A two-dimensional exciton near a dielectric interface in a magnetic field

At the distance d = 0.25 begins a medium with 1/3 times the permittivity, so v = 1/r + 0.5/√(r² + 0.25). In excitonic units the relative motion in the continuum plane has H = −½∇² + V, with V = −v + 0.005r² for equal masses and zero pseudomomentum in a field B = 0.2. Enclose E, the second level with angular momentum m = 0.

Bounds are rounded outwards (lower ones down, upper ones up), and coefficients so as to lower each tangent and raise the parabola. Gaps and percentages come from the printed numbers.

Near 0, v ≈ 1/r + 1, and far out v ≈ 1.5/r − 0.0625/r³. Since V ≥ −1.5/r, the Coulomb level with one node, n = 3/2, gives E ≥ −1.5²/(2·1.5²) = −1/2. V is convex in 1/r, so it lies above its tangent at r = 1.6, 0.0118 − 1.476/r. Hence E ≥ 0.0118 − 1.476²/(2·1.5²) ≥ −0.4724. V is concave in r², so it lies below the parabola −0.5465 + 0.01581r² that touches at r = 4.1. Its frequency is ω = √0.03162, so E ≤ −0.5465 + 3ω ≤ −0.013.

Some values, each from the unrounded v:
r | r·v | V | tangent | parabola
0.08 | 1.08 | −13.5 | −18.4 | −0.546
0.3 | 1.26 | −4.19 | −4.91 | −0.545
0.6 | 1.38 | −2.31 | −2.45 | −0.541
1 | 1.45 | −1.44 | −1.46 | −0.531
2 | 1.49 | −0.723 | −0.726 | −0.483
3 | 1.49 | −0.453 | −0.480 | −0.404
4 | 1.50 | −0.294 | −0.357 | −0.294
6 | 1.50 | −0.0697 | −0.234 | 0.0227
10 | 1.50 | 0.350 | −0.136 | 1.03

Temple's E ≥ ⟨H⟩ − variance/(ρ − ⟨H⟩) needs a floor ρ under all but two levels of m = 0. The tangent at r = 3.3, with n = 5/2, gives 0.1599 − 1.843²/(2·2.5²) ≥ −0.1119. That is used as ρ.

Lehmann's and Ritz's bounds from (1 + (α − 2)r)exp(−αr), with a geometric sequence of α chosen afresh in each row. The moments (uncertified) are Ritz's, and the variance is that of the mixture with the highest Temple bound. Gaps are relative to the last ⟨v⟩.
functions | first α | ratio | ⟨r⟩ | ⟨v⟩ | variance | lower | upper | gap/⟨v⟩ | seconds, given the α
2 | 1 | 1.5 | 2.60 | 0.852 | 3.5e-4 | −0.3816 | −0.3802 | 0.0016 | 0.04
3 | 1 | 1.2 | 2.55 | 0.878 | 2.1e-4 | −0.38131 | −0.38055 | 8.7e-4 | 0.04
4 | 0.7 | 1.3 | 2.54 | 0.875 | 9.7e-5 | −0.38111 | −0.38075 | 4.1e-4 | 0.05
6 | 0.7 | 1.5 | 2.54 | 0.876 | 1.0e-5 | −0.380830 | −0.380795 | 4.0e-5 | 0.07
9 | 1 | 1.2 | 2.54 | 0.876 | 9.9e-8 | −0.38080146 | −0.38080109 | 4.2e-7 | 0.2

So −0.38080146 ≤ E ≤ −0.38080109. Half of the variance comes from r < 5.0 with two functions, and from r < 7.0 with 9. Relative to ⟨v⟩, the earlier lower bounds fall short of the best upper one by 14% (Coulomb) and 10% (tangent).

Varying d:
d | tangent | parabola | lower | upper
0.0875 | −0.488 | −0.0138 | −0.41524 | −0.41521
0.175 | −0.4805 | −0.0134 | −0.39330 | −0.39328
0.25 | −0.4724 | −0.013 | −0.38081 | −0.38080
0.35 | −0.4595 | −0.0122 | −0.36785 | −0.36784
0.7 | −0.4126 | −0.0073 | −0.33430 | −0.33429